Spectral gap of a quantum graph with twelve vertices and 16 wires

The wires are AC, AI, CI, DE, DJ, EG, EK, FH, FI of length 1; AB, AD, BC, BG, CF, GH, HL of length 2. The Hamiltonian is −d²/dx², with ψ continuous and outgoing slopes that add up to zero at each vertex, so λ₁ = 0. Bound the gap λ₂. How far does it rise when two vertices are merged?

Bounds are rounded outwards (lower ones down, upper ones up). Percentages and ratios come from the printed bounds.

Cutting DJ, EK or HL disconnects the graph, so rearrangement compares it only with an interval of the same length 23 (Nicaise): λ₂ ≥ π²/529 ≥ 0.0186.

From above, take ψ linear on each wire, with A = 0, B = −1, C = 2, D = −8, E = −7, F = 4, G = −3, H = 6, I = 2, J = −9, K = −8, L = 11.

wire | ℓ | ∫ψ′² | ∫ψ | ∫ψ²
AB | 2 | 1/2 | −1 | 2/3
AC | 1 | 4 | 1 | 4/3
AD | 2 | 32 | −8 | 128/3
AI | 1 | 4 | 1 | 4/3
BC | 2 | 9/2 | 1 | 2
BG | 2 | 2 | −4 | 26/3
CF | 2 | 2 | 6 | 56/3
CI | 1 | 0 | 2 | 4
DE | 1 | 1 | −15/2 | 169/3
DJ | 1 | 1 | −17/2 | 217/3
EG | 1 | 16 | −5 | 79/3
EK | 1 | 1 | −15/2 | 169/3
FH | 1 | 4 | 5 | 76/3
FI | 1 | 4 | 3 | 28/3
GH | 2 | 81/2 | 3 | 18
HL | 2 | 25/2 | 17 | 446/3
all | 23 | 129 | −5/2 | 492

With its mean removed, λ₂ ≤ 129/(492 − (−5/2)²/23) = 11868/45239 ≤ 0.2624.

On all such functions, ∫ψ′² − 0.24∫ψ² has the diagonal (2.52, 1.02, 2.52, 2.18, 2.76, 2.18, 1.6, 1.6, 2.76, 0.92, 0.92, 0.34) and the off-diagonals −1.04 for ℓ = 1 and −0.58 for ℓ = 2. Of its pivots 2.52, 0.887, 1.33, 1.93, 2.20, 1.91, 0.313, −0.727, 18.0, 0.351, 0.193, 0.058, one is negative, so these functions' gap exceeds 0.24. The rest of a general ψ vanishes at the vertices, adds its energy without a cross term, and costs at least π²/4. By Cauchy–Schwarz, 1/λ₂ ≤ 1/0.24 + 4/π², so λ₂ ≥ 0.2187. Dividing the wires into equal elements, the same two arguments give:

length | nodes | lower | upper | width/upper | time
1 | 19 | 0.2446 | 0.2510 | 2.5% | 2 ms
1/2 | 42 | 0.2455 | 0.2471 | 0.65% | 3 ms
1/4 | 88 | 0.24576 | 0.24616 | 0.16% | 7 ms
1/8 | 180 | 0.245819 | 0.245915 | 0.039% | 20 ms

On a wire of length ℓ, a solution of energy k² is fixed by its end values, which allows an exact count. The number of levels below k² is Σ⌊kℓ/π⌋ plus the number of negative Gaussian pivots of the vertex matrix with diagonal Σ cot kℓ and off-diagonals −1/sin kℓ.

Here every kℓ is below π, so only the pivots count.

k | pivots, A to L | count
0.49581 | 5.01, 1.68, 2.41, 3.76, 4.37, 3.71, 0.076, −33.4, 16.5, 0.661, 0.277, 6.4×10⁻⁵ | 1
0.49582 | 5.01, 1.68, 2.41, 3.76, 4.37, 3.71, 0.076, −33.5, 16.5, 0.661, 0.277, −1.1×10⁻⁵ | 2

The count alone gives 0.2458275 ≤ λ₂ ≤ 0.2458375, and its lower bound is 13 times the first one.

Merging is one constraint, so the new gap lies between λ₂ and λ₃. The same count gives λ₃ ≤ 0.2928, and is repeated for eight of the 66 pairs, starting where the trial ψ differs most.

merged | trial ψ at its vertices | new λ₂ ≥ | new λ₂ ≤ | change of midpoint
J with L | −9, 11 | 0.29052 | 0.29053 | +18%
F with J | 4, −9 | 0.28072 | 0.28073 | +14%
C with K | 2, −8 | 0.25878 | 0.25879 | +5.3%
A with D | 0, −8 | 0.26138 | 0.26139 | +6.3%
A with H | 0, 6 | 0.26411 | 0.26412 | +7.4%
A with F | 0, 4 | 0.27568 | 0.27569 | +12%
B with G | −1, −3 | 0.24634 | 0.24635 | +0.21%
J with K | −9, −8 | 0.24645 | 0.24646 | +0.25%

Among these, the largest rise is 18%, for J with L.